Pairing of 26 active neutrons in the orbits above ¹³²Sn: quasi-spin bounds

Above a frozen core, the model keeps five levels (f7/2, p3/2, p1/2, h9/2, f5/2) at ε = 0, 0.9, 1.4, 1.6, 2 MeV, with room for Ω = 4, 2, 1, 5, 3 time-reversed pairs. All 26 neutrons are paired (seniority 0). With p_j pairs in level j, and S₊ = Σ S_j₊ creating a pair in any state,
H = 1.8 p₂ + 2.8 p₃ + 3.2 p₄ + 4 p₅ − G S₊S₋, G = 0.2 MeV.
Bound the lowest energy E in this sector.

Bounds are rounded outwards (lower ones down, upper ones up), and the terms that go into them to the safe side. Gaps come from the printed numbers, unless stated otherwise.

The levels are quasi-spins 2, 1, 1/2, 5/2, 3/2, with S_j₊S_j₋ = p_j(Ω_j − p_j + 1). The Fermi sea p = (4, 2, 1, 5, 1) gives E ≤ 26.4 − 0.2·(4·1 + 2·1 + 1·1 + 5·1 + 1·3) = 23.4. The total quasi-spin is ≤ 15/2, so its Casimir gives S₊S₋ ≤ 13·3 = 39 and E ≥ 26.4 − 0.2·39 = 18.6. The state φ that attains 39 fills each level to 13/15, and has energy (13/15)·34.4 − 7.8 ≤ 22.014.

Cauchy–Schwarz. Here the hole ordering S₊S₋ = S₋S₊ + 11 does better. With weights w = 0.137, 0.099, 0.065, 0.376, 0.323 of sum 1, S₋S₊ ≤ Σ S_j₋S_j₊/w_j, so H ≥ Σ f_j(p_j) − 2.2 with convex f_j:
f₁ = −(0.2/0.137)(p + 1)(4 − p), increments −2.920, 0, 2.920, 5.839
f₂ = 1.8 p − (0.2/0.099)(p + 1)(2 − p), increments 1.800, 5.840
f₃ = 2.8 p − (0.2/0.065)(p + 1)(1 − p), increments 5.877
f₄ = 3.2 p − (0.2/0.376)(p + 1)(5 − p), increments 1.604, 2.668, 3.732, 4.796, 5.860
f₅ = 4 p − (0.2/0.323)(p + 1)(3 − p), increments 3.381, 4.619, 5.858
The 13 smallest increments end at 5.858 (next: 5.860) and give p = (4, 2, 0, 4, 3), so E ≥ 0 + 3.6 − 3.077 + 10.1404 + 12 − 2.2 ≥ 20.463.

Hole pairs as bosons. The full levels have Σ 2ε_jΩ_j = 34.4, and S₊S₋ = S₋S₊ + 11. Since Ω_j − p_j ≥ S_j₋S_j₊/Ω_j, Cauchy–Schwarz shows that each of the 2 missing pairs takes away at most z, for any z > 4 with G Σ Ω_j/(z − 2ε_j) ≤ 1. At z = 5.8572 that sum is 0.2·(4/5.8572 + 2/4.0572 + 1/3.0572 + 5/2.6572 + 3/1.8572) < 1, so E ≥ 34.4 − 2.2 − 2·5.8572 ≥ 20.485.

Two-level pieces. Write H as a sum of four pieces, each with one step of the spectrum and a share of G, so that E is at least the sum of their minima. With q pairs above level k, a piece is tridiagonal in q, for two quasi-spins that Perron–Frobenius makes maximal.
k | piece | quasi-spins | q | lowest ≥
1 | 1.8 q − 0.052 S₊S₋ | 2, 11/2 | 9 to 11 | 14.4860
2 | 1 q − 0.052 S₊S₋ | 3, 9/2 | 7 to 9 | 5.3753
3 | 0.4 q − 0.024 S₊S₋ | 7/2, 4 | 6 to 8 | 1.6733
4 | 0.8 q − 0.072 S₊S₋ | 6, 3/2 | 1 to 3 | −0.9737
Piece 1 has diagonal (14.588, 16.648, 18.916) and off-diagonal −0.052·(√80, √66). Shifted by −14.4860, its pivots are 0.102, 0.0412, 0.10 > 0.
Piece 2 has diagonal (5.596, 6.648, 7.908) and off-diagonal −0.052·(√96, √90). Shifted by −5.3753, its pivots are 0.221, 0.0965, 0.011 > 0.
Piece 3 has diagonal (1.8, 2.176, 2.648) and off-diagonal −0.024·(√98, √96). Shifted by −1.6733, its pivots are 0.127, 0.0572, 0.0076 > 0.
Summing all four, E ≥ 20.560.

Barta. No off-diagonal element of H is positive, so E is at least the least local energy Hψ/ψ of any ψ > 0. With the amplitude Π x_j^p_j on each placement of the 13 pairs, Hψ/ψ = Σ 2ε_j p_j − G[13 + (Σ p_j/x_j)(Σ (Ω_j − p_j) x_j)]. For x = 1, 0.693, 0.523, 0.454, 0.317, the five lowest of the 14 fillings p and the highest are
(4, 2, 1, 3, 3): 28 − 0.2·(13 + 24.86971·0.908) ≥ 20.8836
(4, 2, 0, 4, 3): 28.4 − 0.2·(13 + 25.1603·0.977) ≥ 20.8836
(4, 0, 1, 5, 3): 30.8 − 0.2·(13 + 26.38899·1.386) ≥ 20.8849
(4, 2, 1, 5, 1): 26.4 − 0.2·(13 + 22.96584·0.634) ≥ 20.8879
(2, 2, 1, 5, 3): 34.4 − 0.2·(13 + 27.27499·2) ≥ 20.8900
(3, 2, 1, 5, 2): 30.4 − 0.2·(13 + 25.12042·1.317) ≥ 21.1832
So E ≥ 20.8836.

The projected BCS state (S₁₊ + 0.68 S₂₊ + 0.51 S₃₊ + 0.44 S₄₊ + 0.31 S₅₊)¹³|0⟩/13! has a squared norm of about 2.89×10⁻⁵, the t¹³ coefficient of (1 + t)⁴ (1 + 0.4624 t)² (1 + 0.2601 t) (1 + 0.1936 t)⁵ (1 + 0.0961 t)³. It has ⟨p⟩ ≈ 3.87, 1.87, 0.883, 4.23, 2.15 and, from unrounded values, Σ 2ε_j⟨p_j⟩ ≤ 27.958652 and ⟨S₊S₋⟩ ≥ 35.127627, so E ≤ 27.958652 − 0.2·35.127627 ≤ 20.93313. Barta's least and greatest local energies Hψ/ψ for a converged ψ > 0 (14 components, 10 ms) give 20.93277 ≤ E ≤ 20.93278, with ⟨p⟩ ≈ 3.87, 1.87, 0.883, 4.23, 2.15. That upper bound is a gain of 2.46722 MeV on the sea, of which this projected state misses 0.014%.

The column G = 0.2 gives the gap from each lower bound above to 20.93278, as a share of that gain. The other two use their own gains, and retuned, unrounded bounds.
method | G = 0.05 | G = 0.2 | G = 0.8 | time
Casimir | 782% | 95% | 19% | <1 ms
Cauchy–Schwarz | 3.8% | 19% | 10% | 40 ms
bosons | 99.8% | 18% | 10% | 0.1 s
two-level pieces | 114% | 15% | 0.88% | 40 ms
Barta | 26% | 2.0% | 0.13% | 20 ms